Making a bootstrap see the offset charge of a loop of three Josephson junctions

Superconducting islands 1 and 2 and the ground, 0, are joined by the junctions 1–0, 1–2 (area 0.5, flux phase π) and 2–0. A junction of the default area, 1, has capacitance C and Josephson energy 0.25, in units of e²/2C. A further capacitance C joins each of 1–0 and 2–0. H = 4(n − g)ᵀc⁻¹(n − g) + V, where c is the capacitance matrix in units of C, nⱼ = −i ∂/∂φⱼ counts Cooper pairs, with no cut-off, the offset charges are g = (0.3, 0.5), and
  V = −0.25 cos φ₁ − 0.25 cos φ₂ + 0.125 cos(φ₁ − φ₂).
Bound the ground energy E₀.

Bounds, including those on the charging energy, ε and the shift, are rounded outwards (lower ones down, upper ones up). Gaps and percentages come from the printed numbers.

Here c = [2.5, −0.5; −0.5, 2.5], so the charging energy at g = 0 is (5n₁² + 2n₁n₂ + 5n₂²)/3. With the offsets it is (25n₁² + 10n₁n₂ + 25n₂² − 20n₁ − 28n₂ + 10)/15. With uⱼ = exp(iφⱼ), n − g has the same commutators as n, so squares alone can't prove more than the ground energy at g = 0. But charges are integers, which makes each of these products P nonnegative:
  n₁(n₁ − 1), n₂(n₂ − 1), (n₁ + n₂)(n₁ + n₂ − 1), (n₁ − n₂)(n₁ − n₂ + 1)

Subtracting
  0.7n₁(n₁ − 1) + 1.3n₂(n₂ − 1)
leaves the charging energy (29n₁² + 20n₁n₂ + 11n₂² − 19n₁ − 17n₂ + 20)/30, which is at least 0.4424 for all real n. Its offset can only raise the energy, so E₀ ≥ 0.4424 + min ε, where ε is the local energy of any exp F under (29n₁² + 20n₁n₂ + 11n₂²)/30 + V. Take
  F = 0.2 cos φ₁ + 0.4 cos φ₂ − 0.09 cos(φ₁ − φ₂)
  ∂₁F = −0.2 sin φ₁ + 0.09 sin(φ₁ − φ₂)
  ∂₂F = −0.4 sin φ₂ − 0.09 sin(φ₁ − φ₂)
  ε = (−1541 − 1664 cos φ₁ − 2758 cos φ₂ + 580 cos 2φ₁ + 800 cos(φ₁ + φ₂) + 1150 cos(φ₁ − φ₂) + 880 cos 2φ₂ − 342 cos(2φ₁ − φ₂) − 36 cos(φ₁ − 2φ₂) + 81 cos(2φ₁ − 2φ₂))/30000
A sum of squares proves ε ≥ −0.135, so E₀ ≥ 0.3074. On the charge states (−1, 1), (0, 0), (0, 1), (0, 2), (1, 1),
  H = [2.8, 0.0625, −0.125, 0, 0; 0.0625, 2/3, −0.125, 0, 0; −0.125, −0.125, 7/15, −0.125, −0.125; 0, 0, −0.125, 3.6, 0.0625; 0, 0, −0.125, 0.0625, 22/15],
and the vector (0.04, 0.44, 1, 0.04, 0.11) gives E₀ ≤ 0.3880.

Level L imposes ⟨O†O⟩ ≥ 0 on products of up to L of V's exponentials, or up to L − 1 and one charge, and ⟨O†PO⟩ ≥ 0 on products of up to L − 1. The duals are checked exactly. The gap is the distance to the best upper bound, relative to the shift E₀(g) − E₀(0) ≈ 0.423.

L | free moments | lower bound without P | with P | gap | seconds
1 | 20 | −0.066 | 0.316 | 0.16 | 0.03
2 | 98 | −0.03724 | 0.38500 | 0.0012 | 0.4
3 | 248 | −0.0370971 | 0.3855027 | 4.7×10⁻⁶ | 7

A trial state with all |nⱼ| ≤ 15 gives E₀ ≤ 0.3855047. At g = 0, the last bound without P and a similar trial state put E₀(0) in [−0.0370971, −0.0370967], so the shift lies in [0.4225994, 0.4226018].

kept at level 2 (selected cases) | lower bound | part of the full gain
no P | −0.0373 | 0%
only ⟨P⟩ ≥ 0 | 0.3510 | 91.9%
only single islands' P | 0.3844 | 99.9%
only P = n₁(n₁ − 1) | 0.0988 | 32.2%
only P = n₂(n₂ − 1) | 0.2697 | 72.7%
only P = (n₁ + n₂)(n₁ + n₂ − 1) | 0.0007 | 9.0%
everything | 0.3850 | 100%

The last optimum without P has ⟨n⟩ = g, and its least ⟨P⟩ is ⟨n₂(n₂ − 1)⟩ = −0.24, which no integer charge allows.

As the first offset varies:

g₁ | E₀, from level 2 and a trial state
0 | [0.27596, 0.27612]
0.1 | [0.28765, 0.28785]
0.2 | [0.32351, 0.32382]
0.4 | [0.4722, 0.4733]